Random springs in a harmonic plane of coupled ladders: the zero-point energy

Atoms of mass 1 on the infinite plane of coupled ladders (a square lattice whose horizontal bonds are, column by column, rungs and links) have one displacement x each. A site has 2 leg bonds, 1 rung bond and 1 link bond. A bond costs ½K(x_i − x_j)², with K = 4 (leg), 1 (rung) and 2 (link). Independently, with probability 1/4, each bond has its stiffness multiplied by 4.
Bound the quantum ground-state energy per atom, e, with ħ = 1.

Bounds and ranges, including those in percent, are rounded outwards (lower ends down, upper ends up). Gaps and other percentages come from the printed bounds.

Let ξ = 1 or 4 be the factor on a bond's stiffness, so that ξ_k = ⟨ξᵏ⟩ = 7/4, 19/4, 67/4, 259/4, 1027/4. With D the force-constant matrix in mass-weighted coordinates, e = ½ tr √D per atom. This is 1.5731 to 1.5733 if every ξ = 1, and 3.1462 to 3.1465 if every ξ = 4. It is jointly concave in the ξ's and, as a trace norm, jointly convex in their square roots. By Jensen's inequality, the uniform crystal with ξ = 7/4 gives e ≤ 2.082, and that with ξ = 25/16 = ⟨√ξ⟩² gives e ≥ 1.966. The latter is also the energy of two pure domains, up to rounding.

At most μ₀ = 1 mode per atom can have ω > 0. The moments μ_k = tr Dᵏ per atom are sums over closed walks on the springs. Staying on one has the weight K(1/m_i + 1/m_j), and stepping to another at the same atom ±K/m. Using one bond j times brings a factor ξ_j:
μ₁ = 11ξ₁ = 77/4
μ₂ = 74ξ₂ + 84ξ₁² = 2435/4
μ₃ = 548ξ₃ + 1620ξ₁ξ₂ + 384ξ₁³ = 98813/4
μ₄ = 4232ξ₄ + 15648ξ₁ξ₃ + 7560ξ₂² + 15504ξ₁²ξ₂ + 1088ξ₁⁴ = 2278031/2
μ₅ = 33296ξ₅ + 149520ξ₁ξ₄ + 149400ξ₂ξ₃ + 191160ξ₁²ξ₃ + 176760ξ₁ξ₂² + 84160ξ₁³ξ₂ + 8320ξ₁⁵ = 451536479/8

Now 2e sums ω over the modes, and μ_k sums ω²ᵏ. By Hölder's inequality, e ≤ ½√(μ₀μ₁) ≤ 2.1938 and e ≥ ½√(μ₁³/μ₂) ≥ 1.7115. Polynomials that are nonnegative for ω ≥ 0 and have no odd power beyond ω, summed over the modes, do better:
(ω − 3)²(ω − 7)²(ω² + 20ω + 121) = ω⁶ − 137ω⁴ + 9223ω² − 42000ω + 53361 ≥ 0, so 84000e ≤ 53361μ₀ + 9223μ₁ − 137μ₂ + μ₃, or e ≤ 2.0501.
ω(ω − 4)²(ω − 7)²(149ω³ + 3278ω² + 25589ω + 74536) = 149ω⁸ − 20154ω⁶ + 987029ω⁴ − 25852400ω² + 58436224ω ≥ 0, so 116872448e ≥ 25852400μ₁ − 987029μ₂ + 20154μ₃ − 149μ₄, or e ≥ 1.9248.

Such polynomials with n double roots need the moments up to μ_2n, and the best roots are Gauss nodes. The moments are exact, from an expansion in the fluctuations of ξ with the listed number of terms.
n | μ_2n/μ_(2n−1) | terms | e ≥ | e ≤ | gap/upper bound | seconds from n − 1 to n
2 | 46.1 | 111 | 1.9249 | 2.0483 | 6.0% | 0.003
3 | 51.9 | 819 | 1.9726 | 2.0274 | 2.7% | 0.006
4 | 55.3 | 5708 | 1.9919 | 2.0195 | 1.4% | 0.02
5 | 57.7 | 38428 | 1.9999 | 2.0167 | 0.83% | 0.2
6 | 59.5 | 253320 | 2.0045 | 2.0150 | 0.52% | 1
7 | 60.8 | 1647180 | 2.0070 | 2.0142 | 0.36% | 11
In all, 2.0070 ≤ e ≤ 2.0142.

The random mixture lies 2.0% to 2.5% above two pure domains. At other probabilities, with n = 6:
probability | μ₁ | μ₂ | e ≥ | e ≤ | excess over domains
0.1 | 14.3 | 326.96 | 1.7445 | 1.7550 | 0.8% to 1.5%
0.5 | 27.5 | 1154 | 2.4141 | 2.4234 | 2.2% to 2.8%
0.75 | 35.75 | 1793.75 | 2.7929 | 2.8005 | 1.4% to 1.8%
0.9 | 40.7 | 2222.96 | 3.0058 | 3.0123 | 0.5% to 0.8%